Freezing one spin at a time: a lower bound for a 12-site piece of the triangular lattice in the Hubbard model

The sites, with one orbital each, lie on a triangular grid:

   1
 2   3   4   5       6
       7       8   9  10
        11  12

The 15 nearest-neighbour bonds are 1–2–3–4–5, 8–9–10, 11–12, 1–3, 3–7, 4–7, 5–8, 6–9, 6–10, 7–11 and 8–12. The Hamiltonian is H = −t Σ hᵢⱼ + U Σ nᵢ↑nᵢ↓, where hᵢⱼ = Σσ (c†ᵢσ cⱼσ + h.c.) hops along a bond. Here t = 1 and U = 4, so energies are in units of t.

We bound E₀, the lowest energy of this finite lattice model with 10 electrons, from below using only 12×12 matrices.

Bounds are rounded outwards (lower ones down, upper ones up), unless marked “about”. Gaps and percentages come from the printed numbers.

The one-electron levels are −2.744, −2.278, −1.629, −1 (twice), 0.517, 0.821, 1 (twice), 1.419, 1.740 and 2.154, so 10 free electrons close a shell below a gap of 1.517. Minimizing the one-body part and the interaction separately gives about −17.30. From above, the best determinant found, which breaks spin symmetry with |n↑ − n↓| up to 0.74, gives −9.389 and a Lanczos vector of spin 0 over 627,264 determinants gives E₀ ≤ −11.294, a correlation energy of 1.905.

Every multiplet has a state with five electrons of each spin. Write H = H↑ + H↓, where H↑ has the up spins' one-body terms and half of the interaction. The down electrons don't move in H↑ (a Falicov–Kimball model), so its minimum is found by freezing them on five sites, raising those by 2, and filling the lowest five levels. H↓ has the same minimum. There are 792 patterns, in 428 symmetry classes, and all were bounded in interval arithmetic in 0.02 s. These are the lowest eight and the highest two. A bond is cut if just one of its ends holds a frozen electron.

frozen on | equivalent patterns | bonds cut | moving electrons there | energy ≥
{1, 5, 6, 7, 12} | 4 | 11 | 0.81 | −5.9303
{1, 4, 6, 10, 11} | 2 | 9 | 0.82 | −5.9276
{1, 3, 6, 10, 11} | 2 | 8 | 0.86 | −5.9271
{1, 5, 6, 7, 9} | 4 | 10 | 0.86 | −5.9184
{1, 5, 6, 9, 12} | 4 | 9 | 0.85 | −5.9175
{1, 3, 6, 10, 12} | 2 | 8 | 0.89 | −5.9086
{1, 3, 5, 6, 12} | 4 | 10 | 0.85 | −5.9086
{1, 3, 5, 6, 10} | 2 | 8 | 0.89 | −5.9071
{5, 7, 8, 11, 12} | 1 | 4 | 1.67 | −4.5190
{4, 5, 8, 11, 12} | 1 | 4 | 1.59 | −4.4936

With {1, 5, 6, 7, 12} frozen, the filled levels are −2.243, −1.912, −0.947 and −0.414 (twice), and the next is 1.076. Before rounding, the filled levels add up to the table's first energy, so E₀ ≥ 2×(−5.9303) = −11.8606. That closes 91% of the distance from −17.30 to the upper bound and leaves 30% of the correlation energy.

Nothing yet makes the frozen and the moving electrons share one density, as the two spins do at Sᶻ = 0 in any multiplet. Adding Σ wᵢ(nᵢ↑ − nᵢ↓) to H↑ and subtracting it from H↓ leaves H unchanged, and keeps the halves mirror images. A moving electron now pays wᵢ and a frozen one −wᵢ. The table gives mean densities per spin and site for the pattern above, each rounded on its own, and tuned values of w, with w₁ = 0.

equivalent sites | frozen | moving | trial state | w
1, 2 | 1/2 | 0.36 | 0.41 | 0
3 | 0 | 0.45 | 0.37 | 0.07
4 | 0 | 0.66 | 0.44 | 0.07
5 | 1 | 0.16 | 0.46 | 0.02
6, 10 | 1/2 | 0.34 | 0.36 | −0.03
7 | 1 | 0.19 | 0.43 | 0.06
8 | 0 | 0.72 | 0.47 | 0.1
9 | 0 | 0.44 | 0.35 | 0.02
11 | 0 | 0.81 | 0.48 | 0.05
12 | 1 | 0.17 | 0.47 | 0.05

lowest patterns now | bonds cut | filled levels' sum ≥ | Σw over the pattern | energy ≥
{1, 4, 8, 9, 11} | 11 | −5.5978 | 0.24 | −5.8378
{1, 4, 6, 8, 11} | 12 | −5.6461 | 0.19 | −5.8361
{1, 3, 5, 9, 12} | 11 | −5.6761 | 0.16 | −5.8361
{1, 3, 7, 9, 12} | 10 | −5.6351 | 0.2 | −5.8351
{1, 3, 6, 8, 10} | 9 | −5.7249 | 0.11 | −5.8349
{1, 3, 6, 9, 12} | 9 | −5.7243 | 0.11 | −5.8343

So E₀ ≥ 2×(−5.8378) = −11.6756, and the gap shrinks by 33%, to 20% of the correlation energy. For other U and electron numbers N the same steps give:

U | N | a lowest pattern at w = 0 | bonds cut | E₀ ≥ | with tuned w | E₀ ≤ (determinant)
−4 | 10 | {1, 4, 6, 8, 11} | 12 | −29.327 | −29.144 | −26.573
0.5 | 10 | {1, 3, 6, 9, 10} | 5 | −16.424 | −16.308 | −16.242
2 | 10 | {1, 3, 6, 10, 12} | 8 | −14.048 | −13.866 | −13.066
8 | 10 | {1, 4, 6, 10, 11} | 9 | −9.701 | −9.339 | −6.270
16 | 10 | {1, 6, 7, 10, 11} | 7 | −8.206 | −7.677 | −4.629
4 | 4 | {11, 12} | 2 | −9.866 | −9.263 | −8.586
4 | 6 | {7, 11, 12} | 3 | −12.260 | −11.718 | −10.305
4 | 8 | {4, 5, 11, 12} | 5 | −12.718 | −12.544 | −10.589
4 | 12 | {1, 3, 4, 6, 8, 11} | 12 | −8.637 | −8.417 | −5.821
4 | 14 | {3, 4, 6, 7, 9, 10, 12} | 7 | −3.292 | −2.585 | −0.028
4 | 16 | {1, 2, 3, 4, 5, 7, 8, 9} | 4 | 4.459 | 5.175 | 6.956